The transverse-field Ising model on an 8-site fragment of the square lattice, at Γ = 1

With Pauli matrices on 8 sites, H = C − Γ Σ Xᵢ and C = Σ J ZᵢZⱼ over 9 bonds:
J = 1 on 1–3, 2–3, 3–4, 3–5, 4–6, 5–6, 5–7, 6–8, 7–8
Bound the lowest energy E₀.

Bounds are rounded outwards (lower ones down, upper ones up), and the values g(b) are rounded down before they are summed. Errors come from the printed bounds.

C is least, −9, in 2 configurations, such as {3,6,7} down. So −9 − 8×1 = −17 ≤ E₀ ≤ −9. Give each site half of its bonds' energy, of size at most ½Σ|J|. Xᵢ anticommutes with that, so E₀ ≥ −2×√(1² + 0.5²) − 3×√(1² + 1²) − 2×√(1² + 1.5²) − √(1² + 2²) ≥ −12.321.

No off-diagonal element is positive, so E₀ ≥ min Hψ/ψ over configurations, for any ψ > 0 (Barta). Take ψ = r^(C/2) with r = 0.67. If flipping site i raises C by 2bᵢ, then Hψ/ψ = Σ g(bᵢ) with g(b) = −b/2 − 0.67ᵇ, which is at least −2.202 at b = 4, −1.801 at 3, −1.449 at 2, −1.17 at 1, −1 at 0, −0.993 at −1, −1.228 at −2, −1.825 at −3, −2.963 at −4. The worst configuration at each value of C:
C | configurations | down spins of the worst | Hψ/ψ
−9 | 2 | {3,6,7} | g(4) + 2g(3) + 3g(2) + 2g(1) ≥ −12.491
−7 | 4 | {1,3,6,7} | 2g(3) + 4g(2) + g(1) + g(−1) ≥ −11.561
−5 | 14 | {1,2,4,5} | g(4) + g(3) + g(2) + 3g(1) + g(0) + g(−2) ≥ −11.19
−3 | 42 | {3,7} | g(4) + g(2) + 3g(1) + 2g(0) + g(−3) ≥ −10.986
−1 | 66 | {6,7} | g(3) + 2g(2) + g(1) + g(0) + 2g(−1) + g(−4) ≥ −11.818
1 | 66 | {3} | g(4) + 2g(1) + g(0) + g(−1) + 2g(−2) + g(−3) ≥ −10.816
3 | 42 | {6} | g(3) + 2g(0) + 3g(−1) + g(−2) + g(−4) ≥ −10.971
5 | 14 | {7} | g(2) + g(0) + 3g(−1) + g(−2) + g(−3) + g(−4) ≥ −11.444
7 | 4 | {1} | g(1) + g(−1) + 4g(−2) + 2g(−3) ≥ −10.725
9 | 2 | {} | 2g(−1) + 3g(−2) + 2g(−3) + g(−4) ≥ −12.283
So Barta's bound is E₀ ≥ −12.491.

The eigenvector certifies −11.13801 ≤ E₀ ≤ −11.13800. It has mean X ≈ 0.54, and weight ≈ 0.50 on the 2 minima of C. Optimized Barta and Rayleigh bounds, with sizes counted after symmetry, and errors from that upper end relative to the 2.138 that it gains below −9:
  log ψ ∝ C (1 parameter): −12.468 (62%) and −10.874 (12%)
  a weight per bond (8 parameters): −12.283 (54%) and −10.893 (11%)
  + ZᵢZⱼ at distance 2 (17 parameters): −11.446 (14%) and −11.077 (2.9%)
  + all ZᵢZⱼ (22 parameters): −11.358 (10%) and −11.103 (1.6%)
  + any function of each bᵢ (26 parameters): −11.248 (5.1%) and −11.121 (0.80%)
Minimizing ⟨H⟩ subject only to ⟨O†O⟩ ≥ 0 needs no enumeration. It gives −11.394 (12%; 73 moments) with O spanned by 1 and single Paulis, −11.394 (12%; 128 moments) with bond ZZ too and −11.164 (1.2%; 568 moments, 0.1 s) with all bond strings.

The two simple lower bounds at other fields, each retuned:
Γ | anticommutation ≥ | r | Barta ≥ | E₀ ≤
0.25 | −9.27 | 0.44 | −9.42 | −9.13
3 | −25.89 | 0.8513 | −25.91 | −24.78
10 | −80.60 | 0.9514 | −80.60 | −80.22